The mixture A₁₀B₄ in a one-dimensional trap, with Gaussian forces

Ten bosons A of mass 3 and four bosons B of mass 4 move in ℝ, each with p²/2m + ½mx² (ħ = ω = 1). A pair at distance r has V = 0 for AA, V = −0.8 exp(−r²) for AB and V = 0.4 exp(−r²) for BB. E is the ground-state energy.

Bounds, including those on the pairs' levels, are rounded outwards (lower ones down, upper ones up). The gap and percentages come from the printed numbers.

The total mass is 30 + 16 = 46. Post's identity makes H − 1/2 a sum of pair terms ½wp² + ½kr² + V, with k = mm′/46 and w = (m + m′)²/(46mm′). Bazley's projection certifies their levels.
pair | number | k | w | √(wk) | first order | level ≥
AA | 45 | 9/46 | 2/23 | 0.1304 | 0.0652 + 0 | 0.0652
AB | 40 | 6/23 | 49/552 | 0.1522 | 0.0761 − 0.6358 | −0.6108
BB | 6 | 8/23 | 2/23 | 0.1739 | 0.0870 + 0.3266 | 0.3854
So E ≥ 0.5 + 45 × 0.0652 − 40 × 0.6108 + 6 × 0.3854 = −18.6856.

The internal kinetic energy of A₁₀ and B₄ can be reshared, since any normalized mix of pᵢ − P/N, pⱼ − P′/N′ and two species' relative momentum is conjugate to r, with P and P′ their total momenta. A share s from N bosons of total mass M gives like pairs w = 4s/M, and n unlike pairs √w = Σ√(s(N − 1)²/Mn) + √((M + M′)²/46MM′n). A gives 0.277 (was 15/23) to AA and 0.723 (was 8/23) to AB; B gives 0.944 (was 15/23) to AB and 0.056 (was 8/23) to BB (0.27 s to optimize).
pair | w, rounded down | √(wk) | first order | level ≥
AA | 0.277 × 2/15 ≥ 0.036933 | 0.08501 | 0.0425 + 0 | 0.0425
AB | [√(0.723 × 27/400) + √(0.944 × 9/640) + √(23/9600)]² ≥ 0.14828 | 0.19668 | 0.0983 − 0.6041 | −0.5605
BB | 0.056 × 1/4 ≥ 0.014000 | 0.06978 | 0.0349 + 0.3651 | 0.3571
Now E ≥ 0.5 + 45 × 0.0425 − 40 × 0.5605 + 6 × 0.3571 = −17.8649.

From above take exp(−½Σar²), with a = 0.23 for AA, 0.58 for AB and 0.29 for BB. A pair has ⟨r²⟩ = (1/2)R and ⟨exp(−r²)⟩ = (1 + R)^(−1/2), where R is its resistance in a network of conductances a. Modes within A have stiffness 10 × 0.23 + 4 × 0.58 = 4.62 and within B have stiffness 10 × 0.58 + 4 × 0.29 = 6.96. Energies are rounded up.
pair | R | (1/4)a(1/m + 1/m′) | (1/4)kR | ⟨V⟩ | all such pairs
AA | 2/4.62 ≈ 0.4329 | 0.03834 | 0.02118 | 0 | 2.67840
AB | (9/10)/4.62 + (3/4)/6.96 + 1/23.20 ≈ 0.34567 | 0.08459 | 0.02255 | −0.68963 | −23.29960
BB | 2/6.96 ≈ 0.28736 | 0.03625 | 0.02499 | 0.35255 | 2.48274
With the centre of mass, E ≤ −17.6384.

So −17.8649 ≤ E ≤ −17.6384. The gap 0.2265 is 0.76% of the trial state's Σ|⟨V⟩| = 29.7, and resharing closed 78% of Post's. Gaussians of the unrounded widths overshoot the reshared levels by totals of 0.0004 for AA, 0.0265 for AB and 0.1957 for BB, leaving 0.0039 for the trial state's extra kinetic energy and rounding. Attraction wins, as E is below the free 7. Without the trap this state has internal energy −20.143 or less, so some of the atoms bind by themselves.

Changing only AB gives:
V for AB | A's share to AB | Post | reshared | upper
0.8 exp(−r²) | 0.48 | 25.734 | 25.918 | 30.313
−0.4 exp(−r²) | 0.597 | −4.590 | −4.228 | −4.055
−1.6 exp(−r²) | 0.837 | −47.782 | −46.045 | −45.762